The transverse-field Ising model on a butterfly with four outer sites, at Γ = 0.5

With Pauli matrices on 8 sites, H = C − Γ Σ Xᵢ and C = Σ J ZᵢZⱼ over 13 bonds:
J = −1 on 1–2, 1–3, 1–4, 1–5, 1–6, 2–3, 2–4, 2–7, 2–8, 3–5, 3–7, 4–6, 4–8
Bound the lowest energy E₀.

Bounds are rounded outwards (lower ones down, upper ones up), and the values g(b) are rounded down before they are summed. Errors come from the printed bounds.

C is least, −13, in 2 configurations, such as all up. So −13 − 8×0.5 = −17 ≤ E₀ ≤ −13. Give each site half of its bonds' energy, of size at most ½Σ|J|. Xᵢ anticommutes with that, so E₀ ≥ −4×√(0.5² + 1²) − 2×√(0.5² + 2²) − 2×√(0.5² + 2.5²) ≥ −13.695.

No off-diagonal element is positive, so E₀ ≥ min Hψ/ψ over configurations, for any ψ > 0 (Barta). Take ψ = r^(C/2) with r = 0.56. If flipping site i raises C by 2bᵢ, then Hψ/ψ = Σ g(bᵢ) with g(b) = −b/2 − 0.5×0.56ᵇ, which is at least −2.528 at b = 5, −2.05 at 4, −1.588 at 3, −1.157 at 2, −0.78 at 1, −0.5 at 0, −0.393 at −1, −0.595 at −2, −1.348 at −3, −3.085 at −4, −6.579 at −5. The worst configuration at each value of C:
C | configurations | down spins of the worst | Hψ/ψ
−13 | 2 | {} | 2g(5) + 2g(4) + 4g(2) ≥ −13.784
−9 | 8 | {5} | g(5) + g(4) + g(3) + 4g(2) + g(−2) ≥ −11.389
−5 | 28 | {3} | g(4) + 2g(3) + 2g(2) + 2g(0) + g(−4) ≥ −11.625
−3 | 32 | {1} | g(3) + 4g(2) + 2g(0) + g(−5) ≥ −13.795
−1 | 40 | {4,5} | g(3) + 2g(2) + g(1) + 2g(0) + g(−2) + g(−4) ≥ −9.362
1 | 64 | {2,5} | 2g(2) + g(1) + 3g(0) + g(−2) + g(−5) ≥ −11.768
3 | 50 | {3,4} | 2g(1) + 4g(0) + 2g(−4) ≥ −9.73
5 | 32 | {2,5,6} | 4g(0) + g(−1) + 2g(−2) + g(−5) ≥ −10.162
So Barta's bound is E₀ ≥ −13.795.

The eigenvector certifies −13.36088 ≤ E₀ ≤ −13.36087. It has mean X ≈ 0.18, and weight ≈ 0.93 on the 2 minima of C. Optimized Barta and Rayleigh bounds, with sizes counted after symmetry, and errors from that upper end relative to the 0.36087 that it gains below −13:
  log ψ ∝ C (1 parameter): −13.782 (117%) and −13.282 (22%)
  a weight per bond (4 parameters): −13.461 (28%) and −13.310 (14%)
  + ZᵢZⱼ at distance 2 (9 parameters): −13.385 (6.7%) and −13.345 (4.4%)
  + all ZᵢZⱼ (10 parameters): −13.378 (4.7%) and −13.346 (4.1%)
  + any function of each bᵢ (15 parameters): −13.3627 (0.51%) and −13.36054 (0.091%)
Minimizing ⟨H⟩ subject only to ⟨O†O⟩ ≥ 0 needs no enumeration. It gives −13.415 (15%; 33 moments) with O spanned by 1 and single Paulis, −13.415 (15%; 65 moments) with bond ZZ too and −13.36147 (0.17%; 342 moments, 0.3 s) with all bond strings.

The two simple lower bounds at other fields, each retuned:
Γ | anticommutation ≥ | r | Barta ≥ | E₀ ≤
0.25 | −13.18 | 0.49 | −13.29 | −13.09
1 | −15.52 | 0.655 | −15.33 | −14.42
3 | −27.68 | 0.834 | −26.68 | −25.48
10 | −81.22 | 0.9493 | −80.71 | −80.35